Exactly solvable pieces for the spin-1 Heisenberg model on the bilayer breathing kagome lattice, J = (1/4, 1/2, 1)

Spins 1 sit on the infinite bilayer breathing kagome lattice. Its 2D cell has six sites (A1 to A6), and A2(1,−1) is A2 shifted by (1,−1) cells. Each cell's 15 bonds form three symmetry classes:
class 1, J₁ = 1/4: A1–A2, A1–A3, A2–A3, A4–A5, A4–A6, A5–A6 (in a layer, making triangles)
class 2, J₂ = 1/2: A1–A2(1,−1), A1–A3(0,−1), A2–A3(−1,0), A4–A5(0,−1), A4–A6(1,−1), A5–A6(1,0) (in a layer, making triangles)
class 3, J₃ = 1: A1–A4, A2–A6, A3–A5 (rungs, making dimers)
H = Σ J Sᵢ·Sⱼ counts each bond once, with ħ = 1. Bound the ground-state energy per site, e.

Decimal bounds are rounded outwards (lower ones down, upper ones up). Gaps and percentages come from the printed numbers.

Let cₖ be the mean of ⟨S·S⟩ over class k. The classes have 1, 1 and 1/2 bonds per site, so e = (1/4)c₁ + (1/2)c₂ + (1/2)c₃. An operator inequality on a small piece, averaged over its symmetry copies, constrains c₁, c₂ and c₃ in any state. Minimizing e under such constraints gives a lower bound. A piece's sites are numbered as listed, and a sum of spins shares its letter with its quantum number.

Single bonds allow −2 ≤ c₁, c₂, c₃ ≤ 1, so e ≥ −5/2, with the optimum c = (−2, −2, −2).

Stars.
(a) On the two-arm star {A1, A4, A3(0,−1)}, K = S₂+S₃ and T = S₁+K give S₁·K = (1/2)T(T+1) − (1/2)K(K+1) − 1, with minimum −3 at (K, T) = (2, 1) (next −2 at (1, 0), then −1 at (1, 1) and (2, 2)). Its bonds 1–3 (class 2) and 1–2 (class 3) give c₂ + c₃ ≥ −3, which the last optimum's −4 violates.
(b) On the three-arm star {A1, A2, A3, A4}, K = S₂+S₃+S₄ and T = S₁+K give S₁·K = (1/2)T(T+1) − (1/2)K(K+1) − 1, with minimum −4 at (K, T) = (3, 2) (next −3 at (2, 1), then −2 at (1, 0)). Its bonds 1–2, 1–3 (class 1) and 1–4 (class 3) give 2c₁ + c₃ ≥ −4, which the last optimum's −6 violates.
(c) The three-arm star {A1, A4, A3(0,−1), A2(1,−1)} has the levels of (b). Its bonds 1–3, 1–4 (class 2) and 1–2 (class 3) give 2c₂ + c₃ ≥ −4, which the last optimum's −6 violates.
By (a), (b) and (c), e = (1/4)(c₂ + c₃) + (1/8)(2c₁ + c₃) + (1/8)(2c₂ + c₃) ≥ −3/4 − 1/2 − 1/2 = −7/4, now at c = (−1, −1, −2).

Simplices gain nothing, as c = (−1, −1, −2) still satisfies both inequalities kept for these pieces: 3c₂ ≥ −3, from equal weights on the triangle {A1, A3(0,−1), A2(1,−1)}; and 3c₁ ≥ −3, from equal weights on the triangle {A1, A2, A3}.

Complete multipartite pieces gain nothing, as c = (−1, −1, −2) still satisfies both inequalities kept for these pieces: 2c₁ + 2c₃ ≥ −6, from equal weights on the square {A1, A5, A3, A4} (opposite corners first); and 2c₂ + 2c₃ ≥ −6, from equal weights on the square {A1, A5(0,−1), A4, A3(0,−1)} (opposite corners first).

Pieces with weighted inner bonds.
(d) On the tailed triangle {A1, A4, A2, A3}, K = S₃+S₄, L = S₂+K and T = S₁+L give 2S₁·L + S₃·S₄ = T(T+1) − L(L+1) + (1/2)K(K+1) − 4, with minimum −7 at (K, L, T) = (1, 2, 1) and (2, 3, 2) (next −6 at (0, 1, 0)). Its bonds 1–3, 1–4, 3–4 (class 1) and 1–2 (class 3), counted with their weights, give 5c₁ + 2c₃ ≥ −7, which the last optimum's −9 violates.
(e) The tailed triangle {A1, A4, A3(0,−1), A2(1,−1)} has the levels of (d). Its bonds 1–3, 1–4, 3–4 (class 2) and 1–2 (class 3), counted with their weights, give 5c₂ + 2c₃ ≥ −7, which the last optimum's −9 violates.
By c₃ ≥ −2, (d) and (e), e = (1/5)c₃ + (1/20)(5c₁ + 2c₃) + (1/10)(5c₂ + 2c₃) ≥ −2/5 − 7/20 − 7/10 = −29/20, now at c = (−3/5, −3/5, −2).

Trial states give upper bounds.
Point the spins in a plane, with A1 at 0°, A2 at 120°, A3 at 240°, A4 at 180°, A5 at 60°, A6 at 300° in every cell. Then c₁ = cos 120°, c₂ = cos 120° and c₃ = cos 180°, so e ≤ −7/8 = −0.875.
Put A3, A4 and A6 down and A1, A2 and A5 up in every cell. Then 4 of 6, 4 of 6 and 3 of 3 bonds are antiparallel, so c = (−1/3, −1/3, −1) and e ≤ −3/4 = −0.75.
On each antiparallel bond of class 3, with i up and j down, now apply exp(−2iθ SˣᵢSʸⱼ), and write s = sin θ, u = cos θ. These gates commute, and a partner of spin S shortens a site's mean spin by u^(2S). Summing 2S over a site's partners gives m = 2. With g = uᵐ⁻¹, a gated bond's ⟨S·S⟩ is multiplied by gᵢgⱼ + s(gᵢ + gⱼ), and any other's by u^(2S) for each partner that its ends don't share:
  c₁ = −(1/3)u⁴
  c₂ = −(1/3)u⁴
  c₃ = −u² − 2su
At s = 0.4, c ≈ (−0.2352, −0.2352, −1.5732) and e ≤ −0.9630.
Or isolate the bonds {A1, A4}, {A2, A6} and {A3, A5}, repeated in every cell. Rotation-averaged ground states make all other bonds vanish. So e ≤ (−3 × 2)/6 = −1.

Each row keeps the pieces above it, except in the last column. Gaps run from the exact fractions above to the −1 of the product of pieces, relative to its magnitude.
pieces added | inequalities kept for these pieces (the strongest for each left side) | e ≥ | gap | e ≥ from these and single bonds
single bonds | 6 | −2.5000 | 150% | −2.5000
stars | 13 | −1.7500 | 75% | −1.7500
simplices | 2 | −1.7500 | 75% | −1.7500
complete multipartite pieces | 2 | −1.7500 | 75% | −2.0000
pieces with weighted inner bonds | 50 | −1.4500 | 45% | −1.4500
The last column also rests on:
  for simplices, e = (1/2)c₃ + (1/6)(3c₂) + (1/12)(3c₁) ≥ −1 − 1/2 − 1/4 = −7/4
  for complete multipartite pieces, e = (1/4)c₂ + (1/8)(2c₁ + 2c₃) + (1/8)(2c₂ + 2c₃) ≥ −1/2 − 3/4 − 3/4 = −2
Of the inequalities kept in all rows together, 58 aren't printed above, as no bound in the table needs them.

So −1.4500 ≤ e ≤ −1.0000. The product of pieces, with c = (0, 0, −2), leaves slack 0 in c₃ ≥ −2, 3 in (d) and 3 in (e). Multiplied by 1/5, 1/20 and 1/10, that is 0%, 33% and 67% of the gap of 9/20. With e ≤ −1, single bonds and the lettered inequalities force c₁ ≥ −1.500; −1.500 ≤ c₂ ≤ 0.300; c₃ ≤ 0.250.

Varying J₂ alone also uses:
  3c₂ ≥ −3, as above
  5c₁ + 5c₂ + 2c₃ ≥ −10, from weights 2 (1–2, 1–3, 1–4, 1–5, 1–6) and 1 (3–4, 5–6) on the 6-site piece {A1, A4, A2, A3, A3(0,−1), A2(1,−1)}
The bound is then a broken line:
J₂ | optimal c | e ≥
0 to 5/4 | (−3/5, −3/5, −2) | −23/20 − (3/5)J₂
5/4 to 2 | (−3/5, −1, −1) | −13/20 − J₂